Temple and Lehmann bounds for a spiked oscillator in the s wave

In the continuum in three dimensions, H = −∇² + V(r) (ħ = 1, mass ½), with V(r) = r² + 1/√r. Bound the lowest level E with ℓ = 0, using N-term polynomials in r times r e^(−1.25r) or in r² times r e^(−0.5r²) as reduced radial functions. Errors are relative to the kinetic energy.

Bounds are rounded outwards (lower ones down, upper ones up), and Temple's parameter ρ is rounded down. Errors and the gap come from the printed numbers.

Temple's bound, E ≥ ⟨H⟩ − σ²/(ρ − ⟨H⟩) with σ² = ⟨H²⟩ − ⟨H⟩², follows from (H − E)(H − ρ) ≥ 0. It needs a ρ above ⟨H⟩ and no higher than the rest of this sector's spectrum. Interval arithmetic shows V ≥ 0.903 + 0.950625r². That harmonic potential, a constant plus b²r² with b = 0.975, adds b(4n + 3) to that constant for n nodes. It therefore has its second level at 0.903 + 0.975·7 ≈ 7.728, so take ρ = 7.728. For reference, node counting gives 4.009204 < E < 4.009205, with a kinetic energy near 1.38. The tables give the N-term Ritz upper bound, that state's variance and Temple bound, and Lehmann's lower bound. Brackets give errors from the middle of the node count's interval.

For u = r e^(−1.25r), Hu/u = 2.5/r + 1/√r − 1.5625 + r². ⟨1/r⟩ = 5/4 = 1.25, ⟨1/√r⟩ = 3√10 √π/16 ≈ 1.05094 and ⟨r²⟩ = 1.92, so ⟨H⟩ ≈ 4.53344. The square is 6.25/r² + 5/r^(3/2) − 6.8125/r − 3.125/√r + 2.44140625 + 5r + 2r^(3/2) − 3.125r² + r⁴, so ⟨H²⟩ ≈ 19.531 + 8.758 − 8.516 − 3.284 + 2.441 + 6.000 + 2.943 − 6.000 + 9.216 ≈ 31.089 and σ² ≈ 10.537. Temple subtracts 10.537/3.1946 ≈ 3.298.
With u normalized and ru added, the matrices of 1, H and H² are S ≈ [[1, 1.2], [1.2, 1.92]], H ≈ [[4.53344, 5.51594], [5.51594, 11.6873]] and G ≈ [[31.0893, 28.3134], [28.3134, 103.743]]. From the unrounded entries, Ritz's equation is λ² − 14.9026λ + 46.9961 ≈ 0. Lehmann's bound, the best Temple bound in the span, is the root below ρ of det(G − ρH − λ(H − ρS)), here λ² − 34.0326λ + 63.5747 ≈ 0.
N | Ritz | its σ² | its Temple bound | Lehmann
1 | 4.54 (38%) | 10.54 | 1.23 (201%) | 1.23 (201%)
2 | 4.54 (38%) | 11.09 | 1.06 (214%) | 1.98 (147%)
3 | 4.18 (12%) | 2.78 | 3.39 (45%) | 3.69 (23%)
4 | 4.047 (2.7%) | 1.89 | 3.53 (35%) | 3.88 (9.4%)
6 | 4.031 (1.6%) | 1.05 | 3.74 (20%) | 3.947 (4.5%)
8 | 4.0111 (0.14%) | 0.208 | 3.955 (3.9%) | 3.998 (0.81%)
At N = 8 (50 ms), the Ritz state's innermost 1% of probability carries 72% of σ², and its outermost 1% carries 16%.

For u = r e^(−0.5r²), Hu/u = 1/√r + 3. ⟨1/√r⟩ ≈ 1.0227657, so ⟨H⟩ ≈ 4.0227657. The square is 1/r + 6/√r + 9, so ⟨H²⟩ ≈ 1.12838 + 6.13659 + 9.00000 ≈ 16.26497 and σ² ≈ 0.08233. Temple subtracts 0.08233/3.705 ≈ 0.02222.
Adding r²u gives S ≈ [[1, 1.5], [1.5, 3.75]], H ≈ [[4.02277, 5.77846], [5.77846, 20.1265]] and G ≈ [[16.265, 21.2764], [21.2764, 120.937]]. From the unrounded entries, Ritz's equation is λ² − 11.91769λ + 31.71583 ≈ 0. Lehmann's is λ² − 12.48237λ + 33.94695 ≈ 0.
N | Ritz | its σ² | its Temple bound | Lehmann
1 | 4.0228 (0.99%) | 0.0823 | 4.0005 (0.63%) | 4.0005 (0.63%)
2 | 4.0116 (0.17%) | 0.0324 | 4.0028 (0.46%) | 4.0039 (0.38%)
3 | 4.01013 (0.067%) | 0.0203 | 4.0046 (0.33%) | 4.0050 (0.30%)
4 | 4.00970 (0.036%) | 0.0147 | 4.0057 (0.25%) | 4.0059 (0.24%)
6 | 4.00942 (0.016%) | 0.00954 | 4.0068 (0.17%) | 4.0069 (0.17%)
8 | 4.00932 (0.0084%) | 0.00705 | 4.0074 (0.13%) | 4.0074 (0.13%)
At N = 8 (40 ms), the Ritz state's innermost 1% of probability carries 73% of σ², and its outermost 1% carries 4%. The node count's ρ = 7.89 would take Lehmann's bound to 4.00891 (0.021%).

With ρ = 7.728, the tables give at best 4.0074 ≤ E ≤ 4.00932, a gap of 0.14%.